The order of the low levels of LiH₃⁴⁺ (line, R = 0.8 bohr)

Two electrons move in the continuum around fixed nuclei: H(1), Li, H(2) and H(3) lie on a line in that order, with spacing R, where R = 0.8. In atomic units Ĥ = h₁ + h₂ + 1/r₁₂, with h = −∇²/2 − 1/r_H(1) − 3/r_Li − 1/r_H(2) − 1/r_H(3). Energies omit the nuclear repulsion, 1/0.8 + 2·3/0.8 + 1/1.6 + 3/1.6 + 1/2.4 ≈ 11.667. The point group is C∞v, of whose rotations about the z axis only multiples of 45° are used to sort the states. Levels are numbered 1¹Σ⁺, 2¹Σ⁺, … in each sector. How much of their order can be proved?

Bounds are rounded outwards (lower ones down, upper ones up). Gaps come from the printed numbers.

The states of h below −0.87 are counted by the eigenvalues above 1 of its Birman–Schwinger kernel. Expanding that in 2024 Sturmians, with a bound on the rest, shows that eigenvalue number 31 is at most 0.955, so there are only 30: 10×σ + 6×π + 3×δ + φ. Gaussian orbitals |i⟩ approximate those, and 3×σ + 2×π more allow for correlation. Bounds on their residuals prove h ≥ Σ eᵢ|i⟩⟨i| − 0.87(1 − P), where P projects on all 37. These are the main ones used below, with their radius about the centre of charge, their mean inverse distance from each kind of centre (which shows where they sit) and their e:

orbital | √⟨r²⟩ | ⟨1/r_H(1)⟩ | ⟨1/r_Li⟩ | ⟨1/r_H(2)⟩ | ⟨1/r_H(3)⟩ | e
1σ | 0.607 | 1.23 | 3.04 | 1.30 | 0.65 | −7.611
2σ | 1.12 | 0.93 | 1.08 | 1.58 | 1.16 | −4.239
1π | 1.29 | 0.77 | 1.02 | 0.86 | 0.60 | −3.160
3σ | 1.55 | 1.18 | 1.11 | 0.74 | 0.68 | −3.155
4σ | 1.8 | 0.66 | 0.74 | 0.71 | 0.87 | −2.282
2π | 2.0 | 0.59 | 0.61 | 0.64 | 0.61 | −1.960
5σ | 2.3 | 0.52 | 0.61 | 0.79 | 0.61 | −1.945
1δ | 2.2 | 0.49 | 0.55 | 0.53 | 0.45 | −1.729
3π | 2.8 | 0.45 | 0.52 | 0.47 | 0.38 | −1.598
6σ | 3.1 | 0.54 | 0.54 | 0.39 | 0.33 | −1.531

Without repulsion a configuration has its bare energy, the sum of its e. A state with an electron outside P is only known to lie above −7.611 − 0.87 = −8.481, a ceiling on every bound from these orbitals. Bazley's projection restores part of the repulsion: by Cauchy–Schwarz, 1/r₁₂ is at least the operator that is (Q r₁₂ Q)⁻¹ on a set Q of configurations and 0 elsewhere, so that replacement lowers every level. Here Q holds all 1369 products, and the true Ĥ in the same space gives upper bounds (53 s). Each gap is relative to the level's distance below the one-electron ion at −7.609.

level | leading configuration (uncertified) | its bare energy | lower | upper | gap
1¹Σ⁺ | (1σ)² 97% | −7.611 − 7.611 = −15.222 | −13.582 | −13.433 | 2.6%
1³Σ⁺ | 1σ 2σ 98% | −7.611 − 4.239 = −11.850 | −11.022 | −10.998 | 0.71%
2¹Σ⁺ | 1σ 2σ 95% | −7.611 − 4.239 = −11.850 | −10.854 | −10.782 | 2.3%
2³Σ⁺ | 1σ 3σ 97% | −7.611 − 3.155 = −10.766 | −10.024 | −10.003 | 0.88%
1³Π | 1σ 1π 97% | −7.611 − 3.160 = −10.771 | −9.961 | −9.938 | 0.99%
3¹Σ⁺ | 1σ 3σ 92% | −7.611 − 3.155 = −10.766 | −9.878 | −9.805 | 3.3%
1¹Π | 1σ 1π 94% | −7.611 − 3.160 = −10.771 | −9.865 | −9.815 | 2.3%
3³Σ⁺ | 1σ 4σ 96% | −7.611 − 2.282 = −9.893 | −9.286 | −9.263 | 1.4%
4¹Σ⁺ | 1σ 4σ 91% | −7.611 − 2.282 = −9.893 | −9.252 | −9.211 | 2.6%
4³Σ⁺ | 1σ 5σ 94% | −7.611 − 1.945 = −9.556 | −9.063 | −9.041 | 1.5%
5¹Σ⁺ | 1σ 5σ 86% | −7.611 − 1.945 = −9.556 | −9.035 | −8.989 | 3.3%
2³Π | 1σ 2π 95% | −7.611 − 1.960 = −9.571 | −9.023 | −9.005 | 1.3%
2¹Π | 1σ 2π 94% | −7.611 − 1.960 = −9.571 | −9.014 | −8.993 | 1.5%
1³Δ | 1σ 1δ 94% | −7.611 − 1.729 = −9.340 | −8.856 | −8.825 | 2.5%
1¹Δ | 1σ 1δ 93% | −7.611 − 1.729 = −9.340 | −8.854 | −8.821 | 2.7%
3³Π | 1σ 3π 91% | −7.611 − 1.598 = −9.209 | −8.770 | −8.753 | 1.5%
3¹Π | 1σ 3π 84% | −7.611 − 1.598 = −9.209 | −8.744 | −8.714 | 2.7%
5³Σ⁺ | 1σ 6σ 92% | −7.611 − 1.531 = −9.142 | −8.737 | −8.720 | 1.5%

The same calculation puts every other level at −8.703 or above, so exactly 5·1 + 4·2 + 5·3 + 4·6 = 52 states lie lower, counting each level's spin and spatial degeneracy. The proved order is 1¹Σ⁺ < 1³Σ⁺ < 2¹Σ⁺ < 2³Σ⁺ < 1³Π < {3¹Σ⁺, 1¹Π} < 3³Σ⁺ < 4¹Σ⁺ < 4³Σ⁺ < {5¹Σ⁺, 2³Π, 2¹Π} < {1³Δ, 1¹Δ} < 3³Π < {3¹Π, 5³Σ⁺}, with overlapping enclosures in braces.

Separate Temple–Lehmann bounds with correlated Gaussians narrow 1¹Σ⁺ to [−13.4447822, −13.4447553], 1³Σ⁺ to [−11.000733, −11.000370], 2¹Σ⁺ to [−10.79166, −10.79076] and 1³Π to [−9.942090, −9.941568].

Where one configuration makes up at least half of both a triplet and a singlet of the same symmetry, the best of these enclosures test Hund's rule. The means are those of the pure configuration in each spin:

configuration | levels | ⟨r₁₂⟩ | ⟨1/r₁₂⟩ | singlet − triplet | lower level
1σ 2σ | 1³Σ⁺, 2¹Σ⁺ | 1.32, 1.15 | 0.882, 1.16 | [0.208710, 0.209973] | triplet
1σ 3σ | 2³Σ⁺, 3¹Σ⁺ | 1.49, 1.43 | 0.787, 1.03 | [0.125, 0.219] | triplet
1σ 1π | 1³Π, 1¹Π | 1.36, 1.23 | 0.872, 1.06 | [0.076568, 0.127090] | triplet
1σ 4σ | 3³Σ⁺, 4¹Σ⁺ | 1.81, 1.79 | 0.654, 0.728 | [0.011, 0.075] | triplet
1σ 5σ | 4³Σ⁺, 5¹Σ⁺ | 2.29, 2.27 | 0.544, 0.608 | [0.006, 0.074] | triplet
1σ 2π | 2³Π, 2¹Π | 1.97, 1.96 | 0.598, 0.619 | [−0.009, 0.030] | undecided
1σ 1δ | 1³Δ, 1¹Δ | 2.13, 2.13 | 0.545, 0.553 | [−0.029, 0.035] | undecided
1σ 3π | 3³Π, 3¹Π | 2.64, 2.62 | 0.479, 0.531 | [0.009, 0.056] | triplet